From DQG towards DQG+T1+T2, one inequality at a time: SCHNO, (8e, 6o)

The model geometry is planar Cs, with these bond lengths in Å: C–S 1.73; C–N 1.27; N–O 1.17; C–H 1.07. Angles: C–N–O 180°, S–C–N 108°, H–C–N 123°. H is the Coulomb Hamiltonian of 8 electrons in the 6 natural orbitals of a ¹A′ CASSCF/cc-pVDZ solution, with 15 inner orbitals (14 a′, 1 a″) kept full. This finite model is defined by its integrals in double precision, and its lower bounds say nothing about the continuum.

Orbitals (Cs labels; main atomic weights):
1 (a″): π(C–S); S 3p 84%, C 2p 14%
2 (a″): π(N–O); O 2p 70%, N 2p 27%
3 (a″): mixed π; N 2p 43%, C 2p 32%
4 (a′): in-plane π(N–O); O 2p 62%, N 2p 33%
5 (a′): in-plane π*(N–O); N 2p 52%, O 2p 36%
6 (a″): π*(C–S, C–N); C 2p 51%, N 2p 28%

The determinant Φ with occupations |222200⟩ lies at −565.1128 hartree. E is H's lowest singlet eigenvalue, in millihartree (mEh) from there, and −E will be called the correlation energy. Starting from the DQG lower bound, how much does each short violated inequality of type T1 or T2 buy?

Energy bounds are rounded outwards (lower ones down, upper ones up). The gaps and percentages that follow come from the printed numbers.

⟨H⟩ is linear in the one- and two-electron density matrices (the moments), so its minimum under conditions that every state obeys is a lower bound, here certified in interval arithmetic. The minimizing moments are called the optimum. With annihilators a, occupations n = a†a and their total N, ⟨B†B⟩ ≥ 0 for any linear combination B of monomials aa (D), a†a† (Q) or a†a (G). For aaa (T1) or a†aa (T2), the three-electron terms cancel in ⟨B†B + BB†⟩ ≥ 0. The moments are spin-invariant, and obey the sum rules ⟨X(N − 8)⟩ = ⟨XS_z⟩ = 0 for X = 1 or a†a.

Full CI (57 ¹A′ functions) gives a state Ψ with the leading weights |222200⟩ 0.917, |222020⟩ 0.034, |220202⟩ 0.030, |212111⟩ 0.012, |221111⟩ 0.0011, |022202⟩ 0.0011 and occupations 1.997, 1.983, 1.936, 1.914, 0.087, 0.082. Ψ proves E ≤ −86.4697 and is numerically exact, so a lower bound's gap to that is its own slack. DQG gives E ≥ −89.69, a gap of 3.7% of the correlation energy, and DQG+T1+T2 gives E ≥ −86.6651 (0.23%, in 0.7 s). Each step below finds a few monomials that expose a violation in the last optimum, imposes the condition on all their combinations (a small block of its matrix), and minimizes again. Progress is given as a share of the way from DQG to DQG+T1+T2. Moments are uncertified, and those of the DQG optimum include the occupations 1.995, 1.979, 1.931, 1.909, 0.099, 0.087.

Step 1. The optimum violates T2 on orbitals 3 [mixed π], 5 [in-plane π*(N–O)] and 6 [π*(C–S, C–N)]. Take B₁ = a†₅↓a₆↑a₃↑ and B₂ = a†₃↓a₅↑a₃↑ (braces are anticommutators).
rounded mean of | Ψ | DQG
{B₁†, B₁} = n₃↑(1−n₅↓)n₆↑ + (1−n₃↑)n₅↓(1−n₆↑) = n₅↓ − n₃↑n₅↓ + n₃↑n₆↑ − n₅↓n₆↑ | 0.0050 | 0.0048
{B₂†, B₂} = n₃↑(1−n₃↓)n₅↑ + (1−n₃↑)n₃↓(1−n₅↑) | 0.0009 | 0.0000
{B₁†, B₂} = [n₃↑ + (1−n₃↑)]a†₃↓a†₆↑a₅↓a₅↑ = a†₃↓a†₆↑a₅↓a₅↑ | −0.0001 | 0.0032
In the last column B₂ has a mean square of about zero, which by Cauchy–Schwarz leaves no room for such a cross term. For B = B₁ − 2B₂, ⟨B†B + BB†⟩ = 0.0048 + 4×0.0000 − 4×0.0032 = −0.0080, against 0.0090 in Ψ. Then E ≥ −89.62, up by 0.07, and 2.3% of the way.

Step 2. The optimum violates T2 on orbitals 3 [mixed π], 4 [in-plane π(N–O)], 5 [in-plane π*(N–O)] and 6 [π*(C–S, C–N)]. Take B₁ = a†₆↑a₅↑a₃↑ and B₂ = a†₃↓a₄↓a₃↑.
rounded mean of | Ψ | after step 1
{B₁†, B₁} = n₃↑n₅↑(1−n₆↑) + (1−n₃↑)(1−n₅↑)n₆↑ = n₆↑ + n₃↑n₅↑ − n₃↑n₆↑ − n₅↑n₆↑ | 0.0685 | 0.0702
{B₂†, B₂} = n₃↑(1−n₃↓)n₄↓ + (1−n₃↑)n₃↓(1−n₄↓) | 0.0010 | −0.0003
{B₁†, B₂} = [n₃↑ + (1−n₃↑)]a†₃↓a†₅↑a₆↑a₄↓ = a†₃↓a†₅↑a₆↑a₄↓ | −0.0030 | −0.0079
The last column's −0.0003 for B₂ is already impossible, and the cross term makes it worse. For B = B₁ + 6B₂, ⟨B†B + BB†⟩ = 0.0702 − 36×0.0003 − 12×0.0079 = −0.0354, against 0.0685 in Ψ. Then E ≥ −89.58, up by 0.04, and 3.6% of the way.

Step 3. The optimum violates T2 on orbitals 3 [mixed π], 4 [in-plane π(N–O)], 5 [in-plane π*(N–O)] and 6 [π*(C–S, C–N)]. Take B₁ = a†₃↓a₆↑a₄↑, B₂ = a†₆↓a₆↑a₅↑ and B₃ = a†₄↓a₅↑a₄↑.
rounded mean of | Ψ | after step 2
{B₁†, B₁} = (1−n₃↓)n₄↑n₆↑ + n₃↓(1−n₄↑)(1−n₆↑) = n₃↓ − n₃↓n₄↑ − n₃↓n₆↑ + n₄↑n₆↑ | 0.0679 | 0.0709
{B₂†, B₂} = n₅↑n₆↑(1−n₆↓) + (1−n₅↑)(1−n₆↑)n₆↓ | 0.0056 | 0.0039
{B₃†, B₃} = n₄↑(1−n₄↓)n₅↑ + (1−n₄↑)n₄↓(1−n₅↑) | 0.0005 | 0.0010
{B₁†, B₂} = [n₆↑ + (1−n₆↑)]a†₄↑a†₆↓a₅↑a₃↓ = a†₄↑a†₆↓a₅↑a₃↓ | 0.0068 | 0.0092
{B₁†, B₃} = −[n₄↑ + (1−n₄↑)]a†₄↓a†₆↑a₅↑a₃↓ = −a†₄↓a†₆↑a₅↑a₃↓ | 0.0030 | 0.0067
{B₂†, B₃} = −[n₅↑ + (1−n₅↑)]a†₄↓a†₆↑a₆↓a₄↑ = −a†₄↓a†₆↑a₆↓a₄↑ | −0.0009 | −0.0024
For B = B₁ − 3B₂ − 4B₃, the last column gives ⟨B†B + BB†⟩ = 0.0709 + 9×0.0039 + 16×0.0010 − 6×0.0092 − 8×0.0067 − 24×0.0024 = −0.0444, against 0.0399 in Ψ. Then E ≥ −89.50, up by 0.08, and 6.3% of the way.

Step 4. The optimum violates T2 on orbitals 3 [mixed π] and 6 [π*(C–S, C–N)]. Take B₁ = a†₆↓a₆↑a₃↑ and B₂ = a†₃↓a₆↑a₃↑.
rounded mean of | Ψ | after step 3
{B₁†, B₁} = n₃↑n₆↑(1−n₆↓) + (1−n₃↑)(1−n₆↑)n₆↓ = n₆↓ + n₃↑n₆↑ − n₃↑n₆↓ − n₆↑n₆↓ | 0.0065 | 0.0070
{B₂†, B₂} = n₃↑(1−n₃↓)n₆↑ + (1−n₃↑)n₃↓(1−n₆↑) | 0.0008 | 0.0001
{B₁†, B₂} = −[n₃↑n₆↑ − (1−n₃↑)(1−n₆↑)]a†₃↓a₆↓ = (1 − n₃↑ − n₆↑)a†₃↓a₆↓ | −0.0018 | −0.0026
In the last column the cross term's size exceeds the Cauchy–Schwarz limit √(0.0070×0.0001) = 0.0008. For B = B₁ + 2B₂, ⟨B†B + BB†⟩ = 0.0070 + 4×0.0001 − 4×0.0026 = −0.0030, against 0.0025 in Ψ. Then E ≥ −89.48, up by 0.02, and 6.9% of the way.

Step 5. The optimum violates T1 on orbitals 1 [π(C–S)], 2 [π(N–O)], 3 [mixed π] and 6 [π*(C–S, C–N)]. Take B₁ = a₂↑a₁↓a₁↑, B₂ = a₃↓a₃↑a₂↑ and B₃ = a₆↓a₆↑a₂↑.
rounded mean of | Ψ | after step 4
{B₁†, B₁} = n₁↑n₁↓n₂↑ + (1−n₁↑)(1−n₁↓)(1−n₂↑) = 1 − n₁↑ − n₁↓ − n₂↑ + n₁↑n₁↓ + n₁↑n₂↑ + n₁↓n₂↑ | 0.9904 | 0.9866
{B₂†, B₂} = n₂↑n₃↑n₃↓ + (1−n₂↑)(1−n₃↑)(1−n₃↓) | 0.9589 | 0.9566
{B₃†, B₃} = n₂↑n₆↑n₆↓ + (1−n₂↑)(1−n₆↑)(1−n₆↓) | 0.0326 | 0.0313
{B₁†, B₂} = [n₂↑ + (1−n₂↑)]a†₁↑a†₁↓a₃↓a₃↑ = a†₁↑a†₁↓a₃↓a₃↑ | 0.0059 | 0.0064
{B₁†, B₃} = [n₂↑ + (1−n₂↑)]a†₁↑a†₁↓a₆↓a₆↑ = a†₁↑a†₁↓a₆↓a₆↑ | −0.0328 | −0.0347
{B₂†, B₃} = [n₂↑ + (1−n₂↑)]a†₃↑a†₃↓a₆↓a₆↑ = a†₃↑a†₃↓a₆↓a₆↑ | −0.1703 | −0.1737
For B = B₁ + 4B₂ + 21B₃, the last column gives ⟨B†B + BB†⟩ = 0.9866 + 16×0.9566 + 441×0.0313 + 8×0.0064 − 42×0.0347 − 168×0.1737 = −0.4923, against 0.7686 in Ψ. Then E ≥ −89.42, up by 0.06, and 8.9% of the way.

Step 6. The optimum violates T2 on orbitals 2 [π(N–O)], 4 [in-plane π(N–O)] and 6 [π*(C–S, C–N)]. Take B₁ = a†₂↓a₆↑a₄↑ and B₂ = a†₄↓a₆↑a₂↑.
rounded mean of | Ψ | after step 5
{B₁†, B₁} = (1−n₂↓)n₄↑n₆↑ + n₂↓(1−n₄↑)(1−n₆↑) = n₂↓ − n₂↓n₄↑ − n₂↓n₆↑ + n₄↑n₆↑ | 0.0355 | 0.0381
{B₂†, B₂} = n₂↑(1−n₄↓)n₆↑ + (1−n₂↑)n₄↓(1−n₆↑) | 0.0017 | −0.0001
{B₁†, B₂} = −[n₆↑ + (1−n₆↑)]a†₄↑a†₄↓a₂↓a₂↑ = −a†₄↑a†₄↓a₂↓a₂↑ | −0.0029 | −0.0035
The last column's −0.0001 for B₂ is already impossible, and the cross term makes it worse. For B = B₁ + 7B₂, ⟨B†B + BB†⟩ = 0.0381 − 49×0.0001 − 14×0.0035 = −0.0158, against 0.0782 in Ψ. Then E ≥ −89.42, with no visible gain.

Step 7. The optimum violates T2 on orbitals 2 [π(N–O)], 3 [mixed π], 4 [in-plane π(N–O)], 5 [in-plane π*(N–O)] and 6 [π*(C–S, C–N)]. Take B₁ = a†₄↓a₃↑a₂↑, B₂ = a†₅↓a₆↑a₃↑ and B₃ = a†₃↓a₅↑a₃↑.
rounded mean of | Ψ | after step 6
{B₁†, B₁} = n₂↑n₃↑(1−n₄↓) + (1−n₂↑)(1−n₃↑)n₄↓ = n₄↓ + n₂↑n₃↑ − n₂↑n₄↓ − n₃↑n₄↓ | 0.0371 | 0.0385
{B₂†, B₂} = n₃↑(1−n₅↓)n₆↑ + (1−n₃↑)n₅↓(1−n₆↑) | 0.0050 | 0.0051
{B₃†, B₃} = n₃↑(1−n₃↓)n₅↑ + (1−n₃↑)n₃↓(1−n₅↑) | 0.0009 | 0.0005
{B₁†, B₂} = −[n₃↑ + (1−n₃↑)]a†₂↑a†₅↓a₆↑a₄↓ = −a†₂↑a†₅↓a₆↑a₄↓ | −0.0101 | −0.0104
{B₁†, B₃} = −[n₃↑ + (1−n₃↑)]a†₂↑a†₃↓a₅↑a₄↓ = −a†₂↑a†₃↓a₅↑a₄↓ | 0.0001 | 0.0010
{B₂†, B₃} = [n₃↑ + (1−n₃↑)]a†₃↓a†₆↑a₅↓a₅↑ = a†₃↓a†₆↑a₅↓a₅↑ | −0.0001 | 0.0015
For B = B₁ + 3B₂ − 5B₃, the last column gives ⟨B†B + BB†⟩ = 0.0385 + 9×0.0051 + 25×0.0005 − 6×0.0104 − 10×0.0010 − 30×0.0015 = −0.0205, against 0.0460 in Ψ. Then E ≥ −89.38, up by 0.04, and 10% of the way.

Step 8. The optimum violates T2 on orbitals 4 [in-plane π(N–O)], 5 [in-plane π*(N–O)] and 6 [π*(C–S, C–N)]. Take B₁ = a†₅↓a₆↑a₄↑ and B₂ = a†₆↓a₅↑a₄↑.
rounded mean of | Ψ | after step 7
{B₁†, B₁} = n₄↑(1−n₅↓)n₆↑ + (1−n₄↑)n₅↓(1−n₆↑) = n₅↓ − n₄↑n₅↓ + n₄↑n₆↑ − n₅↓n₆↑ | 0.0663 | 0.0685
{B₂†, B₂} = n₄↑n₅↑(1−n₆↓) + (1−n₄↑)(1−n₅↑)n₆↓ | 0.0006 | 0.0007
{B₁†, B₂} = −[n₄↑ + (1−n₄↑)]a†₆↑a†₆↓a₅↓a₅↑ = −a†₆↑a†₆↓a₅↓a₅↑ | −0.0043 | −0.0088
In the last column the cross term's size exceeds the Cauchy–Schwarz limit √(0.0685×0.0007) = 0.0069. For B = B₁ + 6B₂, ⟨B†B + BB†⟩ = 0.0685 + 36×0.0007 − 12×0.0088 = −0.0119, against 0.0363 in Ψ. Then E ≥ −89.38, with no visible gain.

Some later steps, taken in the same way:
step | type | the block's lowest eigenvalue | E ≥ | of the way | gap over −E
10 | T1 | −0.00047 | −89.31 | 13% | 3.3%
15 | T2 | −0.00064 | −89.18 | 17% | 3.1%
20 | T2 | −0.00015 | −89.14 | 18% | 3.1%
30 | T2 | −0.000067 | −89.08 | 20% | 3.0%
36 | T2 | −0.000025 | −89.08 | 20% | 3.0%

At step 10, withdrawing the block of step 1, 2, 3, 4, 5, 6, 7 or 8 would cost under 0.01, under 0.01, 0.06, under 0.01, 0.04, 0.01, 0.03 or under 0.01 mEh. After step 36 the search finds nothing more to add. After step 36, the whole matrices still have an eigenvalue of −0.0018 in T1 and −0.0033 in T2.